Temple and Schur bounds for Cu₅ as a triangular bipyramid

All 5 sites are Cu²⁺ (s = 1/2). H = Σ J Sᵢ·Sⱼ over 9 bonds (model values, cm⁻¹):
J = 44 on 1–4
J = 40 on 1–5, 2–4, 3–4, 3–5
J = 35 on 2–5
J = −20 on 1–2, 1–3, 2–3
Bound E(S), the lowest energy of total spin S, and find the ground state's spin.

Bounds are rounded outwards (lower ones down, upper ones up), and the squared elements w and the terms of Schur's sum are rounded up. Errors and differences come from the printed numbers.

With S(…) summing spins, H is H₀ = −20 S₁·S₃ − 20 S(1,3)·S₂ + 40 S(1,2,3)·S(4,5) plus V = 4 S₁·S₄ − 5 S₂·S₅. If S(1,3), S(1,2,3) and S(4,5) have spins a, b and c, H₀ has Kambe's levels ε = −30 b(b+1) − 20 c(c+1) + 20 S(S+1) + 22.5. Piece by piece,
  4 S₁·S₄ ≥ −4×(1/2)×(1/2 + 1) = −3
  −5 S₂·S₅ ≥ −5×(1/2)×(1/2) = −1.25
So V ≥ −3 − 1.25 = −4.25.

By Weyl, a sector's nth level is at least its nth ε − 4.25; ρ is this bound for n = 2. Its first Kambe state has ⟨H⟩ = η ≥ E, where each bond of V adds J × projection factors × the dot product of the groups it joins. V's squared elements w to other states follow from 6j symbols, and only nonzero ones are listed. Temple gives E ≥ η − Σw/(ρ − η) if η < ρ. The Schur complement gives E ≥ L if L < ρ and Σ w/(ε − 4.25 − L) ≤ η − L.

S = 1/2, 5 multiplets: (a, b, c) = (1, 3/2, 1) at ε = −115, (0, 1/2, 1) at −25, (1, 1/2, 1) at −25, (0, 1/2, 0) at 15, …
  η = −115 + 4×(1/3)×(1/2)×(−5/2) − 5×(1/3)×(1/2)×(−5/2) = −1375/12, between −114.58334 and −114.58333, and ρ = −29.25.
  To (0, 1/2, 1) at −25: w = 4²×1/24 < 0.6667
  To (1, 1/2, 1) at −25: w = (4 + 2×5)²×1/72 < 2.723
  To (0, 1/2, 0) at 15: w = 4²×1/8 = 2
  To (1, 1/2, 0) at 15: w = (4 − 2×5)²×1/24 = 1.5
  Temple: E ≥ −114.58334 − 6.8897/85.33333 ≥ −114.6641.
  Schur: L = −114.651 works, as 0.6667/85.401 + 2.723/85.401 + 2/125.401 + 1.5/125.401 ≤ 0.00781 + 0.03189 + 0.01595 + 0.01197 = 0.06762 ≤ 0.06766.

S = 3/2, 4 multiplets: (a, b, c) = (1, 3/2, 1) at ε = −55, (1, 3/2, 0) at −15, (0, 1/2, 1) at 35, (1, 1/2, 1) at 35.
  η = −55 + 4×(1/3)×(1/2)×(−1) − 5×(1/3)×(1/2)×(−1) = −329/6, between −54.83334 and −54.83333, and ρ = −19.25.
  To (1, 3/2, 0) at −15: w = (4 + 5)²×5/48 = 8.4375
  To (0, 1/2, 1) at 35: w = 4²×5/48 < 1.667
  To (1, 1/2, 1) at 35: w = (4 + 2×5)²×5/144 < 6.806
  Temple: E ≥ −54.83334 − 16.9105/35.58333 ≥ −55.3086.
  Schur: L = −55.1669 works, as 8.4375/35.9169 + 1.667/85.9169 + 6.806/85.9169 ≤ 0.23492 + 0.01941 + 0.07922 = 0.33355 ≤ 0.33356.

Diagonalization certifies −114.64831 ≤ E(1/2) ≤ −114.64830. Errors from that upper end, relative to η − E ≈ −114.58333 + 114.6483 = 0.06497, with Schur and Ritz keeping the lowest Kambe states exactly:
  Weyl: ≥ −119.25 (7083%)
  Temple: ≥ −114.6641 (24%)
  1 state: ≥ −114.651 (4.2%), ≤ −114.58333 (100%)
  3 states: ≥ −114.64923 (1.4%), ≤ −114.6213 (42%)

For other spins Weyl gives E(5/2) ≥ 40.75 from (1, 3/2, 1). So S = 1/2 is lowest, by between −55.1669 + 114.6483 = 59.4814 and −54.83333 + 114.64831 = 59.81498 cm⁻¹.